A two-dimensional electron and a repulsive charge in a magnetic field: moment bounds

In effective atomic units H = ½(p + A)² + 1/r in the continuum plane, with A_φ = 5r and no spin. Enclose E, the lowest level that goes as e^(imφ) with m = −3.

Bounds are rounded outwards (lower ones down, upper ones up). Gaps and percentages come from the printed numbers.

The radial potential is 4.5/r² + 1/r − 15 + 12.5r². Without the charge, the lowest radial function is g = r³ exp(−2.5r²), at 5. Write E = 5 − b. Then b < 0, and g as a trial gives b ≥ −1.24 > −5.

The true radial function ψ is positive, so μⱼ = ∫rʲgψ dr are moments of a positive measure. Testing the equation against rʲg gives (b + 5j)μⱼ₊₁ = −μⱼ + ½j(j + 6)μⱼ₋₁. From μ₀ = 1,
  μ₁ = −1/b
  μ₂ = (−μ₁ + (7/2)μ₀)/(b + 5) = (2 + 7b)/[2b(5 + b)]
  μ₃ = (−μ₂ + 8μ₁)/(b + 10) = (−82 − 23b)/[2b(5 + b)(10 + b)]
  μ₄ = (−μ₃ + (27/2)μ₂)/(b + 15) = (704 + 1990b + 189b²)/[4b(5 + b)(10 + b)(15 + b)]
  μ₅ = (−μ₄ + 20μ₃)/(b + 20) = (−49904 − 19070b − 1109b²)/[4b(5 + b)(10 + b)(15 + b)(20 + b)]
  μ₆ = (−μ₅ + (55/2)μ₄)/(b + 25) = (874208 + 2265860b + 319568b² + 10395b³)/[8b(5 + b)(10 + b)(15 + b)(20 + b)(25 + b)]

So every Hankel determinant of the moments is positive. Each is cleared of positive factors here, and solved within the interval left so far.
  μ₀μ₂ − μ₁²: −10 + 7b² > 0, so b ≤ −1.1952.
  μ₁μ₃ − μ₂²: 780 + 110b − 472b² − 49b³ > 0, which gains nothing at this precision.
  3×3, from μ₀ to μ₄: −64000 + 99000b + 139300b² − 47800b³ − 61830b⁴ − 10531b⁵ − 490b⁶ > 0, so b ≤ −1.2268.
  3×3, from μ₁ to μ₅: 536788000 + 347060000b − 242973400b² − 204439000b³ − 64571620b⁴ − 9380198b⁵ − 614721b⁶ − 14602b⁷ > 0, so b ≥ −1.2283.

To illustrate, take b a little off the final result. At b = −1.24, μ₁ to μ₅ are 0.806452, 0.716369, 0.654708, 0.655253 and 0.663055, and the matrix from μ₁ has pivots 0.806, 0.0184 and −0.16. At b = −1.21, μ₁ to μ₄ are 0.826446, 0.705423, 0.671917 and 0.641863, and the matrix from μ₀ has pivots 1.00, 0.0224 and −0.21. So both are excluded.

Exact root isolation continues this, with abs(b) taken at the last upper bound:
last moment | degree in b | b ≥ | b ≤ | gap/abs(b) | seconds
μ₂ | 2 | −1.240 | −1.195 | 0.037 | <0.001
μ₃ | 3 | −1.240 | −1.195 | 0.037 | 0.001
μ₄ | 6 | −1.240 | −1.226 | 0.011 | 0.002
μ₅ | 7 | −1.2283 | −1.2268 | 0.0012 | 0.004
μ₆ | 12 | −1.22823 | −1.22762 | 5.0e-4 | 0.007
μ₇ | 14 | −1.227672 | −1.227622 | 4.1e-5 | 0.008
μ₈ | 20 | −1.227672 | −1.227650 | 1.8e-5 | 0.01
μ₉ | 22 | −1.2276524 | −1.2276502 | 1.8e-6 | 0.02
μ₁₀ | 30 | −1.22765231 | −1.22765143 | 7.2e-7 | 0.03
So 6.22765143 ≤ E ≤ 6.22765231. First-order theory gives b ≈ −√5·Γ(7/2)/Γ(4) ≈ −1.2385, which overstates the repulsion by 0.88%.